Exactly solvable pieces for the SU(3) Heisenberg model on a modulated triangular lattice, J = (1/4, 3/4, 1)

SU(3) spins, each with three colours, sit on an infinite triangular lattice with a periodic pattern of couplings. Its 2D cell has four sites (A1 to A3, B), and B(1,−1) is B shifted by (1,−1) cells. Each cell's twelve bonds form three symmetry classes:
class 1, J₁ = 1/4: A1–B, A2–B(1,−1), A3–B (making three-arm stars)
class 2, J₂ = 3/4: A1–A2, A1–A2(0,1), A1–A3(1,0), A1–A3(0,1), A2–A3, A2–A3(1,0) (making a connected net)
class 3, J₃ = 1: A1–B(1,0), A2–B, A3–B(0,−1) (making three-arm stars)
H = Σ J Pᵢⱼ counts each bond once, and Pᵢⱼ swaps two sites' colours. Bound the ground-state energy per site, e.

Decimal bounds are rounded outwards (lower ones down, upper ones up). Gaps and percentages come from the printed numbers.

Let pₖ be the mean of ⟨P⟩ over class k. The classes have 3/4, 3/2 and 3/4 bonds per site, so e = (3/16)p₁ + (9/8)p₂ + (3/4)p₃. An operator inequality on a small piece, averaged over its symmetry copies, constrains p₁, p₂ and p₃ in any state. Minimizing e under such constraints gives a lower bound. A piece's sites are numbered as listed. The sum C of all swaps within a set equals Σ (column − row) over the boxes of its Young diagram, which has at most three rows, and subsets' diagrams combine by the Littlewood–Richardson rule. Diagrams are given by row lengths, in the order of the C terms.

Single bonds allow −1 ≤ p₁, p₂, p₃ ≤ 1, so e ≥ −33/16, with the optimum p = (−1, −1, −1).

Stars.
(a) On the four-arm star {B, A1, A2, A1(−1,0), A3(0,1)}, P₁₂+P₁₃+P₁₄+P₁₅ = C(1…5) − C(2…5) has minimum −2, at [2,2,1] [2,2] (C = −2, 0) and [3,1,1] [3,1] (C = 0, 2), and next −1, at [4,1] [4] (C = 5, 6). Its bonds 1–2 (class 1) and 1–3, 1–4, 1–5 (class 3) give p₁ + 3p₃ ≥ −2, which the last optimum's −4 violates.
(b) On the five-arm star {A1, A2, A2(0,1), A3(1,0), A3(0,1), B(1,0)}, P₁₂+P₁₃+P₁₄+P₁₅+P₁₆ = C(1…6) − C(2…6) has minimum −2, at [3,2,1] [3,2] (C = 0, 2) and [4,1,1] [4,1] (C = 3, 5), and next −1, for example at [2³] [2,2,1] (C = −3, −2). Its bonds 1–2, 1–3, 1–4, 1–5 (class 2) and 1–6 (class 3) give 4p₂ + p₃ ≥ −2, which the last optimum's −5 violates.
(c) On the six-arm star {B, A1, A2, A3, A1(−1,0), A3(0,1), A2(−1,1)}, P₁₂+P₁₃+P₁₄+P₁₅+P₁₆+P₁₇ = C(1…7) − C(2…7) has minimum −2, at [3,3,1] [3,3] (C = 1, 3), [4,2,1] [4,2] (C = 3, 5) and [5,1,1] [5,1] (C = 7, 9), and next −1. Its bonds 1–2, 1–4, 1–7 (class 1) and 1–3, 1–5, 1–6 (class 3) give 3p₁ + 3p₃ ≥ −2, which the last optimum's −6 violates.
By (a), (b) and (c), e = (9/64)(p₁ + 3p₃) + (9/32)(4p₂ + p₃) + (1/64)(3p₁ + 3p₃) ≥ −9/32 − 9/16 − 1/32 = −7/8, now at p = (0, −1/3, −2/3).

Simplices gain nothing, as p = (0, −1/3, −2/3) still satisfies both inequalities kept for these pieces: p₁ + p₂ + p₃ ≥ −3, from equal weights on the triangle {A1, A2, B}; and 3p₂ ≥ −3, from equal weights on the triangle {A1, A2, A3(1,0)}.

Complete multipartite pieces gain nothing, as p = (0, −1/3, −2/3) still satisfies all 3 inequalities kept for these pieces, which aren't listed here.

Pieces with weighted inner bonds.
(d) On the 7-site piece {A1, A2(0,1), A3(1,0), B(1,0), B, A2, A3(0,1)}, P₁₂+P₁₃+P₁₄+P₁₅+P₁₆+P₁₇+P₅₆+P₅₇ = C(1…7) − C(2…7) + C(5…7) − C(6,7) has minimum −3, at [3,2,2] [3,2,1] [1³] [1,1] (C = −1, 0, −3, −1), [3,3,1] [3,3] [2,1] [2] (C = 1, 3, 0, 1), [4,2,1] [4,2] [2,1] [2] (C = 3, 5, 0, 1) and others, and next −2. Its bonds 1–5 (class 1), 1–2, 1–3, 1–6, 1–7 (class 2) and 1–4, 5–6, 5–7 (class 3) give p₁ + 4p₂ + 3p₃ ≥ −3, which the last optimum's −10/3 violates.
The new optimum also rests on a piece of an earlier kind.
(e) On the three-arm star {B, A2, A1(−1,0), A3(0,1)}, P₁₂+P₁₃+P₁₄ = C(1…4) − C(2…4) has minimum −2, at [2,1,1] [2,1] (C = −2, 0), and next −1, at [3,1] [3] (C = 2, 3). Its three bonds of class 3 give 3p₃ ≥ −2, which the last optimum's −2 just meets.
By (e), (b) and (d), e = (1/32)(3p₃) + (3/32)(4p₂ + p₃) + (3/16)(p₁ + 4p₂ + 3p₃) ≥ −1/16 − 3/16 − 9/16 = −13/16, now at p = (1/3, −1/3, −2/3).

Trial states give upper bounds.
A group of n sites, antisymmetrized in n colours, has P = −1 inside. Between groups of n and m sites with s colours in common, ⟨P⟩ = s/(nm).
Colour {A1, A3(1,0)} with 1,2, {A2, B} with 1,3, {A1(0,1), A3(1,1)} with 2,3 and {A2(0,1), B(0,1)} with 1,3, and repeat by (1,0) and (1,−2). Then p₁ = (4 × 1/4 + 2 × 1/2)/6 = 1/3, p₂ = (2 × (−1) + 10 × 1/4)/12 = 1/24 and p₃ = (2 × (−1) + 4 × 1/4)/6 = −1/6, so e ≤ −1/64 < −0.0156.
Colour {A1, B, A3(0,1)} with 1,2,3, {A2, A3, A1(0,−1)} with 1,2,3, {A1(0,1), A2(0,1), B(0,1)} with 1,2,3 and {A2(0,2), A3(0,2), B(0,2)} with 1,2,3, and repeat by (1,1) and (1,−2). Then p₁ = (3 × (−1) + 6 × 1/3)/9 = −1/9, p₂ = (6 × (−1) + 12 × 1/3)/18 = −1/9 and p₃ = (3 × (−1) + 6 × 1/3)/9 = −1/9, so e ≤ −11/48 < −0.2291.
Random colours have e = 11/16, and the second state gains 11/12 on that.

Each row keeps the pieces above it, except in the last column. Gaps run from the exact fractions above to the −11/48 of the second state, relative to that gain.
pieces added | inequalities kept for these pieces (the strongest for each left side) | e ≥ | gap | e ≥ from these and single bonds
single bonds | 6 | −2.0625 | 200% | −2.0625
stars | 19 | −0.8750 | 70% | −0.8750
simplices | 2 | −0.8750 | 70% | −2.0625
complete multipartite pieces | 3 | −0.8750 | 70% | −1.1250
pieces with weighted inner bonds | 94 | −0.8125 | 64% | −0.9000
The last column also rests on:
  p₁ + 2p₂ + p₃ ≥ −2, from equal weights on the square {A1, A2, B, A3(1,0)} (opposite corners first)
  2p₂ + 2p₃ ≥ −2, from equal weights on the square {A1, B, A2, A3(0,1)} (opposite corners first)
  −2p₁ + 2p₂ + p₃ ≥ −3, from weights 1 (1–2, 1–3, 1–4) and −1 (2–3, 2–4) on the braced square {A1, B(1,0), A2(0,1), A3(1,0)}
  p₁ + 4p₂ + 2p₃ ≥ −3, from weights 1 (1–2, 1–3, 1–4, 1–5, 1–6, 4–5, 4–6) on the 6-site piece {A1, A2(0,1), A3(1,0), B, A2, A3(0,1)}
  for complete multipartite pieces, e = (3/16)p₂ + (3/16)(p₁ + 2p₂ + p₃) + (9/32)(2p₂ + 2p₃) ≥ −3/16 − 3/8 − 9/16 = −9/8
  for pieces with weighted inner bonds, e = (3/80)(−2p₁ + 2p₂ + p₃) + (3/40)(p₁ + 4p₂ + 2p₃) + (3/16)(p₁ + 4p₂ + 3p₃) ≥ −9/80 − 9/40 − 9/16 = −9/10
Of the inequalities kept in all rows together, 107 aren't printed above, as no bound in the table needs them.

So −0.8125 ≤ e ≤ −0.2291. The second state leaves slack 5/3 in (e), 13/9 in (b) and 19/9 in (d). Multiplied by 1/32, 3/32 and 3/16, that is 9%, 23% and 68% of the gap of 7/12. With e ≤ −11/48, single bonds and the lettered inequalities force −0.750 ≤ p₂ ≤ 0.241; p₃ ≥ −0.667.

With unweighted pieces alone, the bound depends on the number of colours as follows:
colours | inequalities that decide | e ≥
2 | 3p₃ ≥ −1 (three-arm star); p₁ + p₂ + p₃ ≥ 0 (triangle); 3p₂ ≥ 0 (triangle) | −3/16
3 | p₁ + 3p₃ ≥ −2 (four-arm star); 4p₂ + p₃ ≥ −2 (five-arm star); 3p₁ + 3p₃ ≥ −2 (six-arm star) | −7/8
4 | p₁ + 3p₃ ≥ −3 (four-arm star); 4p₂ + p₃ ≥ −3 (five-arm star); 3p₁ + 3p₃ ≥ −3 (six-arm star) | −21/16
5 | p₃ ≥ −1 (bond); 4p₂ + p₃ ≥ −4 (five-arm star); p₁ + 4p₂ + p₃ ≥ −4 (six-arm star) | −51/32
6 | p₂ ≥ −1 (bond); p₃ ≥ −1 (bond); p₁ + 4p₂ + p₃ ≥ −5 (six-arm star) | −15/8
8 | p₁ ≥ −1 (bond); p₂ ≥ −1 (bond); p₃ ≥ −1 (bond) | −33/16